Weighted clusters for the transverse-field Ising ferromagnet on the doubled diamond lattice, J = (−1, −0.6), h = 5

Spins 1/2 with Pauli matrices X, Y, Z sit on the infinite doubled diamond lattice (two copies, or layers, joined site by site). Its 3D cell has four sites (A1 to A4), and A4(1,0,0) is A4 shifted by (1,0,0) cells. Each cell's ten bonds form two symmetry classes:
class 1, J₁ = −1: A1–A4, A1–A4(1,0,0), A1–A4(0,1,0), A1–A4(0,0,−1), A2–A3, A2–A3(1,0,0), A2–A3(0,1,0), A2–A3(0,0,−1) (in a layer, making separate nets)
class 2, J₂ = −0.6: A1–A2, A3–A4 (rungs, making dimers)
H = Σ J ZᵢZⱼ − h Σ Xᵢ counts each bond once, with h = 5. Bound the ground-state energy per site, e.

Bounds are rounded outwards (lower ones down, upper ones up). Unless stated otherwise, gaps and percentages come from the printed numbers.

Let z₁, z₂ be the means of ⟨ZZ⟩ over each class and x that of ⟨X⟩ over the sites. Then e = −2z₁ − 0.3 z₂ − 5x. A site's X term anticommutes with its half of its bonds, of norm 2.3. Their squares add, so e ≥ −√(5² + 2.3²) ≥ −5.5037.

Any state bounds e from above. These repeat a unit along the given cell vectors, perhaps with commuting or disjoint gates on top, so that interval arithmetic can evaluate them on the infinite lattice.
optimized unit | repeated by | e ≤
four unentangled spins | (1,0,0) (0,1,0) (0,0,1) | −5 + 10⁻⁶
four spins with 10 commuting gates exp(−iθSᶻSᶻ), one a bond, in local axes | (1,0,0) (0,1,0) (0,0,1) | −5.1061
one 16-site cluster | (1,0,2) (1,0,0) (1,−2,0) | −5.0586
one 16-site cluster joined by four 4-site gates | (1,0,0) (1,−2,0) (0,1,2) | −5.0955

For Anderson's cluster bound, spread one cell's total couplings, −8 for z₁, −1.2 for z₂ and −20 for x, over the matching terms in a cluster, to make an operator W. Averaged over its symmetry copies, ⟨W⟩ = 4e in the ground state, so e ≥ λ/4 for its lowest eigenvalue λ. The weights can be tuned, and other terms added with weights that cancel over equivalent places, since neither changes that average. These are six of 29 clusters tried with tuned weights, each the best trade-off of bound and simplicity in its size range, except IV, picked as a weaker contrast:
I, A1 with four of its five neighbours: A1, A2, A4(1,0,0), A4(0,1,0), A4(0,0,−1)
II, A1 with its five neighbours: A1, A2, A4, A4(1,0,0), A4(0,1,0), A4(0,0,−1)
III, a class-1 bond with seven of its eight neighbours: A1, A4, A2, A1(−1,0,0), A1(0,−1,0), A1(0,0,1), A4(1,0,0), A4(0,1,0), A4(0,0,−1)
IV, A1 with four of its five neighbours and four further sites: A1, A4, A4(1,0,0), A4(0,1,0), A4(0,0,−1), A3, A3(1,0,0), A3(0,1,0), A3(0,0,−1)
V, a class-1 bond with its eight neighbours: A1, A4, A2, A3, A1(−1,0,0), A1(0,−1,0), A1(0,0,1), A4(1,0,0), A4(0,1,0), A4(0,0,−1)
VI, A1 with its five neighbours and six further sites: A1, A4, A2, A4(1,0,0), A4(0,1,0), A4(0,0,−1), A3(1,0,0), A3(0,1,0), A3(0,0,−1), A1(−1,0,0), A1(0,−1,0), A1(0,0,1)

The table has certified lower bounds on e, with the number of free weights in brackets. The gap is from a row's best bound to the best trial state's energy, relative to that energy's magnitude, 5.1061.
cluster | sites | bonds by class | equal weights | tuned weights | added pair terms | added three-site terms | gap | seconds
I | 5 | 3+1 | −5.3666 | −5.2036 (2) | none free | none free | 1.9% | <0.1
II | 6 | 4+1 | −5.3434 | −5.1687 (2) | none free | none free | 1.2% | 0.2
III | 9 | 7+1 | −5.3132 | −5.1533 (6) | −5.1400 (22) | −5.1399 (94) | 0.66% | 2
IV | 9 | 4+4 | −5.4937 | −5.1796 (2) | −5.1791 (5) | −5.1791 (20) | 1.4% | 0.7
V | 10 | 8+2 | −5.2891 | −5.1467 (4) | −5.1332 (14) | −5.1332 (54) | 0.53% | 1
VI | 12 | 10+4 | −5.2663 | −5.1468 (9) | −5.1284 (41) | not run | 0.44% | 14
On VI, tuned weights close 75% of the gap from −5.2663 and added pair terms 11%. The 6 sites of II beat the 9 of IV by 0.0104.

Number the sites of V from 1 to 10. Each row's terms share its weight evenly.
for | terms | equal weight | mean in a ground state of that W | tuned weight
z₁ | 1–2 | −1 | 0.316 | −2.3
z₁ | 1–8, 1–9, 1–10, 2–5, 2–6, 2–7 | −6 | 0.272 | −5.7
z₁ | 3–4 | −1 | 0.268 | 0
z₂ | 1–3, 2–4 | −1.2 | 0.204 | −1.2
x | 1, 2 | −4 | 0.847 | −16.7
x | 3, 4 | −4 | 0.946 | −0.6
x | 5, 6, 7, 8, 9, 10 | −12 | 0.961 | −2.7
Equal weights let x be 0.847 on site 1 but 0.961 on the equivalent site 5. Tuning gives these two terms the weights −8.4 and −0.45, and both means become 0.958 in a mixture of the tuned W's lowest states. With these rounded weights, interval Cholesky factorization proves W ≥ −20.5889, so e ≥ −5.1473. The table's −5.1467 comes from a separate certificate, with the weights tuned to seven decimals.

That optimum still tells apart operators that the lattice makes equivalent. Added terms equalize the sets (a) and (b) in turn, each the best of up to four tried, using two of the ten further free weights.
set | added terms | mean just before its turn | weight
(a) | Z₁Z₇, Z₂Z₈, Z₂Z₉, Z₁Z₅, Z₁Z₆, Z₂Z₁₀ | 0.071 | −0.6
(a) | Z₅Z₆, Z₅Z₇, Z₆Z₇, Z₈Z₉, Z₈Z₁₀, Z₉Z₁₀ | 0.169 | 0.6
(b) | Z₁Z₄, Z₂Z₃ | 0.073 | −0.4
(b) | Z₃Z₈, Z₃Z₉, Z₃Z₁₀, Z₄Z₅, Z₄Z₆, Z₄Z₇ | 0.146 | 0.4
The seven earlier weights are now −2, −6, 0, −1.2, −18.3, −0.3, −1.4. With this rounding, W ≥ −20.5339, so e ≥ −5.1335, a gain of 0.0138. With unrounded weights, the two steps bring 67% and 33% of the gain. The table's −5.1332 comes from a separate certificate, with all 14 free weights tuned to seven decimals.

The best lower bound is the table's entry for VI with added pair terms, whose certificate isn't printed. So −5.1284 ≤ e ≤ −5.1061, which is 0.1061 to 0.1284 below the unentangled state's −5. Quantum Monte Carlo on 864 sites at temperature 1/10 gives an uncertified −5.1121 ± 0.0014.
uncertified mean | optimum of cluster VI | best trial state | difference × coefficient in e
z₁ | 0.1394 | 0.0949 | 0.0890
z₂ | 0.0937 | 0.0566 | 0.0111
x | 0.9643 | 0.9799 | −0.0780
The last column adds up to 0.0221, which differs from cluster VI's gap of 0.0223 owing to rounding.

Retuning cluster V, without added terms, at other values of h gives these bounds, beside its uncertified means:
h | e ≥ | z₁ | z₂ | x
2 | −2.7455 | 0.79 | 0.79 | 0.46
3 | −3.3538 | 0.47 | 0.45 | 0.76
4 | −4.2064 | 0.24 | 0.21 | 0.91
6 | −6.1146 | 0.12 | 0.09 | 0.98
7 | −7.0943 | 0.09 | 0.07 | 0.98
9 | −9.0699 | 0.07 | 0.05 | 0.99
Used as a trial state at another h, the original ground state has energy e + (−x)(h − 5), which can't be below that row's bound. Since e ≤ −5.1061, h = 9 gives x ≤ (−9.0699 + 5.1061)/(−4) ≤ 0.991 and h = 4 gives x ≥ (−4.2064 + 5.1061)/1 ≥ 0.899.